Making a bootstrap see the offset charge of a circuit of four Josephson junctions on three islands

Superconducting islands 1, 2 and 3 and the ground, 0, are joined by the junctions 1–0 (two pairs at a time), 1–2, 1–3 and 3–0. A junction of the default area, 1, has capacitance C and Josephson energy 0.5, in units of e²/2C. A further capacitance 2C joins each of 1–2 and 2–3. H = 4(n − g)ᵀc⁻¹(n − g) + V, where c is the capacitance matrix in units of C, nⱼ = −i ∂/∂φⱼ counts Cooper pairs, with no cut-off, the offset charges are g = (0.2, 0.5, 0.75), and
  V = −0.5 cos φ₃ − 0.5 cos 2φ₁ − 0.5 cos(φ₁ − φ₃) − 0.5 cos(φ₁ − φ₂).
Bound the ground energy E₀.

Bounds, including those on the charging energy, ε and the shift, are rounded outwards (lower ones down, upper ones up). Gaps and percentages come from the printed numbers.

Here c = [5, −3, −1; −3, 5, −2; −1, −2, 4], so the charging energy at g = 0 is (64n₁² + 112n₁n₂ + 88n₁n₃ + 76n₂² + 104n₂n₃ + 64n₃²)/27. With the offsets it is (1600n₁² + 2800n₁n₂ + 2200n₁n₃ + 1900n₂² + 2600n₂n₃ + 1600n₃² − 3690n₁ − 4410n₂ − 4140n₃ + 3024)/675. With uⱼ = exp(iφⱼ), n − g has the same commutators as n, so squares alone can't prove more than the ground energy at g = 0. But charges are integers, which makes each of these products P nonnegative:
  n₁(n₁ − 1), n₂(n₂ − 1), n₃(n₃ − 1), (n₁ + n₂)(n₁ + n₂ − 1), (n₁ + n₃)(n₁ + n₃ − 1), (n₂ + n₃ − 1)(n₂ + n₃ − 2), (n₁ − n₃)(n₁ − n₃ + 1), (n₁ − n₂)(n₁ − n₂ + 1), (n₂ − n₃)(n₂ − n₃ + 1), (n₁ + n₂ + n₃ − 1)(n₁ + n₂ + n₃ − 2)

Subtracting
  0.4n₂(n₂ − 1) + 0.1(n₁ + n₂)(n₁ + n₂ − 1) + 1.4(n₁ + n₂ + n₃ − 1)(n₁ + n₂ + n₃ − 2)
leaves the charging energy (1175n₁² + 1550n₁n₂ + 620n₁n₃ + 1235n₂² + 1420n₂n₃ + 1310n₃² − 1575n₁ − 2475n₂ − 2610n₃ + 2268)/1350, which is at least 0.4609 for all real n. Its offset can only raise the energy, so E₀ ≥ 0.4609 + min ε, where ε is the local energy of any exp F under (235n₁² + 310n₁n₂ + 124n₁n₃ + 247n₂² + 284n₂n₃ + 262n₃²)/270 + V. Take
  F = 0.36 cos φ₃ + 0.13 cos 2φ₁ + 0.17 cos(φ₁ − φ₃) + 0.39 cos(φ₁ − φ₂)
  ∂₁F = −0.26 sin 2φ₁ − 0.17 sin(φ₁ − φ₃) − 0.39 sin(φ₁ − φ₂)
  ∂₂F = 0.39 sin(φ₁ − φ₂)
  ∂₃F = −0.36 sin φ₃ + 0.17 sin(φ₁ − φ₃)
  ε = (−867821 − 244800 cos φ₁ − 813600 cos φ₃ − 256000 cos 2φ₁ − 162240 cos(φ₁ + φ₂) − 152932 cos(φ₁ + φ₃) − 1431800 cos(φ₁ − φ₃) − 1358400 cos(φ₁ − φ₂) − 212160 cos(φ₂ − φ₃) + 339552 cos 2φ₃ + 116064 cos(2φ₁ + φ₃) − 116064 cos(2φ₁ − φ₃) + 244800 cos(φ₁ − 2φ₃) − 224640 cos(φ₁ − φ₂ + φ₃) + 224640 cos(φ₁ − φ₂ − φ₃) + 158860 cos 4φ₁ + 152932 cos(3φ₁ − φ₃) + 162240 cos(3φ₁ − φ₂) + 107797 cos(2φ₁ − 2φ₃) + 212160 cos(2φ₁ − φ₂ − φ₃) + 261612 cos(2φ₁ − 2φ₂))/5400000
A sum of squares proves ε ≥ −0.8, so E₀ ≥ −0.3391. On the charge states (−1, 1, 1), (0, 0, 1), (0, 1, 0), (0, 1, 1), (1, 0, 0), (1, 0, 1),
  H = [1.28, −0.25, −0.25, 0, 0, 0; −0.25, 484/675, 0, 0, −0.25, 0; −0.25, 0, 514/675, −0.25, −0.25, 0; 0, 0, −0.25, 574/675, 0, −0.25; 0, −0.25, −0.25, 0, 934/675, −0.25; 0, 0, 0, −0.25, −0.25, 0.88],
and the vector (0.43, 0.62, 1, 0.77, 0.52, 0.59) gives E₀ ≤ 0.34.

Level L imposes ⟨O†O⟩ ≥ 0 on products of up to L of V's exponentials, or up to L − 1 and one charge, and ⟨O†PO⟩ ≥ 0 on products of up to L − 1. The duals are checked exactly. The gap is the distance to the best upper bound, relative to the shift E₀(g) − E₀(0) ≈ 0.453.

L | free moments | lower bound without P | with P | gap | seconds
1 | 41 | −0.51 | −0.26 | 1.0 | 0.04
2 | 437 | −0.2672 | 0.1486 | 0.098 | 13

A trial state with all |nⱼ| ≤ 9 gives E₀ ≤ 0.193. At g = 0, the last bound without P and a similar trial state put E₀(0) in [−0.2672, −0.2607], so the shift lies in [0.4093, 0.4602]. At level 2 the heaviest term with P is about 1.2 O†PO, with P = (n₁ + n₂ + n₃ − 1)(n₁ + n₂ + n₃ − 2) and O ≈ 1 − 0.1u₃⁻¹ + 0.1u₁u₃⁻¹, rounded to tenths and without any smaller terms.

kept at level 2 (selected cases) | lower bound | part of the full gain
no P | −0.2672 | 0%
only ⟨P⟩ ≥ 0 | 0.0103 | 66.7%
only single islands' P | −0.1612 | 25.5%
only P = n₁(n₁ − 1) | −0.2526 | 3.5%
only P = n₂(n₂ − 1) | −0.1966 | 17.0%
only P = n₃(n₃ − 1) | −0.2226 | 10.7%
only P = (n₁ + n₂)(n₁ + n₂ − 1) | −0.2010 | 15.9%
only P = (n₁ + n₃)(n₁ + n₃ − 1) | −0.2668 | 0.10%
only P = (n₂ + n₃ − 1)(n₂ + n₃ − 2) | −0.2460 | 5.1%
only P = (n₁ + n₂ + n₃ − 1)(n₁ + n₂ + n₃ − 2) | 0.0324 | 72.1%
everything | 0.1486 | 100%

The last optimum without P has ⟨n⟩ = g, and its least ⟨P⟩ is ⟨(n₁ + n₂ + n₃ − 1)(n₁ + n₂ + n₃ − 2)⟩ = −0.22, which no integer charge allows.

As the first offset varies, with the products P shifted to follow it:

g₁ | E₀, from level 2 and a trial state
0 | [−0.008, 0.012]
0.4 | [0.021, 0.037]
0.6 | [−0.131, −0.118]
0.8 | [−0.142, −0.127]